The Hartree–Fock weight in pyrylium, from energy moments

Pyrylium, C₅H₅O⁺, is the planar ring O–CH–CH–CH–CH–CH, numbered 1 to 6 in that order. The ring atoms lie on a circle in the yz plane, with z pointing from its centre to O1 and numbers increasing from +z towards +y, and outside bonds are radial. Its bonds, and their symmetric copies, are O1–C2 = 1.32, C2–C3 = 1.38, C3–C4 = 1.40 and C–H = 1.09 Å. Ĥ is the Coulomb Hamiltonian of 6 π electrons (36 more are frozen) in 6 orbitals: π₁² π₂² π₃² of Hartree–Fock (RHF) in cc-pVDZ, and the 3 virtual π combinations closest to the STO-3G space. Its rounded integrals define a finite-basis problem, not the continuum one. Energies are in mEh, with totals counted from E(RHF) = −266.866 Eh. The Fock levels are π₁ −881 (66% on O1), π₂ −646 (35% on C4), π₃ −579 (26% each on C2 and C6), π₄ −86 (37% on C4), π₅ 7 (26% each on C3 and C5) and π₆ 197 (27% on C4). Percentages are uncertified weights of orbitals on atoms and, below, of vectors in excitations i → a of the RHF determinant (only the largest are listed).

ψ is the lowest of 95 ¹A₁ states (in C₂v), with energy E₀. Bound w = |⟨Φ|ψ⟩|², for the RHF determinant Φ, from its Lanczos coefficients a_k (diagonal) and b_k, which encode its energy moments, and a sharp floor under the second level. Bounds are rounded outwards. Widths are taken from the printed bounds; other table entries, intermediate steps and diagnostics use unrounded values.

As exceptions, (V/D)², the share of the variance and the share of the slack come from the printed numbers.

The second ¹A₁ level (61% π₂ → π₄), rounded down, is β = 240. A verified Cholesky factorization of Ĥ − β plus a rank-one term proves that only ψ lies below it (this step needs the whole matrix, and is not timed below). So w is Φ's whole weight below 240. These are the heaviest excitations in ψ, each with the norm V and mean energy D of its part of ĤΦ, and the first-order weight (V/D)² (all uncertified):
excitation | coupling V | energy D | (V/D)² | weight in ψ
π₃² → π₅² | 82 | 675 | 0.015 | 0.014
π₂ π₃ → π₄ π₅ | 78 | 783 | 0.0099 | 0.0089
π₂ π₃ → π₅ π₆ | 72 | 1029 | 0.0049 | 0.0084
π₂² → π₄² | 72 | 693 | 0.011 | 0.0078
π₁ π₃ → π₄ π₅ | 53 | 871 | 0.0037 | 0.0058

Their V² make up 52% of the variance, b₁² = 224.14². With a₁ = 0, Cantelli's inequality gives w ≥ 240²/(240² + 224.14²) ≈ 0.534. Next, a₂ = 904.13, so the Ritz values are 452.065 ∓ √(452.065² + 224.14²) = −52.52 and 956.65. As E₀ is below the first, averaging (Ĥ − 956.65)² in Φ gives w ≤ (224.14² + 956.65²)/1009.17² ≈ 0.948 (Gauss). For the other side, the pivots of the Lanczos matrix minus β start from d₁ = −240, with d₂ = 904.13 − 240 + 224.14²/240 = 873.5. Closing the chain with a* = β + b₂²/d₂ = 240 + 394.92²/873.5 = 418.5 makes β an eigenvalue, with the levels −75.6, 240 and 1158.3 (Gauss–Radau) and the lowest eigenvector (1, −0.3375, 0.2697). No spectrum with these moments has less weight below β (Chebyshev–Markov–Stieltjes), so w ≥ 1/(1 + 0.3375² + 0.2697²) ≈ 0.842.

Repeating this for 8 steps (0.2 ms to find a_k and b_k), the lowest levels also enclose E₀ (Lehmann, Ritz). The last column uses the uncertified w = 0.92506:
k | a_k | b_k | d_k | a* | E₀ ≥ | E₀ ≤ | w ≥ | w ≤ | width/(1 − w)
1 | 0 | 224 | −240 | 31 | −209.4 | 0 | 0.534 | 1 | 6.2
2 | 904 | 395 | 873 | 419 | −75.7 | −52.5 | 0.842 | 0.948 | 1.4
3 | 1493 | 608 | 1075 | 584 | −62.2 | −58.2 | 0.908 | 0.933 | 0.33
4 | 1719 | 930 | 1135 | 1002 | −60.5 | −59.2 | 0.9201 | 0.9288 | 0.12
5 | 2108 | 830 | 1106 | 863 | −59.95 | −59.63 | 0.9239 | 0.9268 | 0.039
6 | 1519 | 758 | 655 | 1116 | −59.866 | −59.767 | 0.9246 | 0.9258 | 0.016
7 | 1859 | 764 | 743 | 1025 | −59.843 | −59.814 | 0.92494 | 0.92531 | 0.0049
8 | 1914 | 979 | 888 | 1319 | −59.8363 | −59.8264 | 0.92502 | 0.92517 | 0.0020

At k = 3, 68% of the slack is in the lower bound, whose spectrum puts 0.040 at 240. The true second level has 0.0042, and the heaviest excited levels have 0.0050 at 376 (39% π₁ → π₄), 0.010 at 634 (36% π₂ π₃ → π₄ π₅) and 0.015 at 724 (18% π₃² → π₅²), uncertified. Lowering β to 90 or 0 would leave w ≥ 0.859 or 0.636. Knowing E₀ = −59.83 would give Eckart's w ≥ 240/299.83 ≈ 0.800, and Gordon's w ≤ 1/(1 + (59.83/224.14)²) ≈ 0.934, and then [0.911, 0.928] at k = 2, [0.9230, 0.9259] at k = 3 and [0.92450, 0.92540] at k = 4.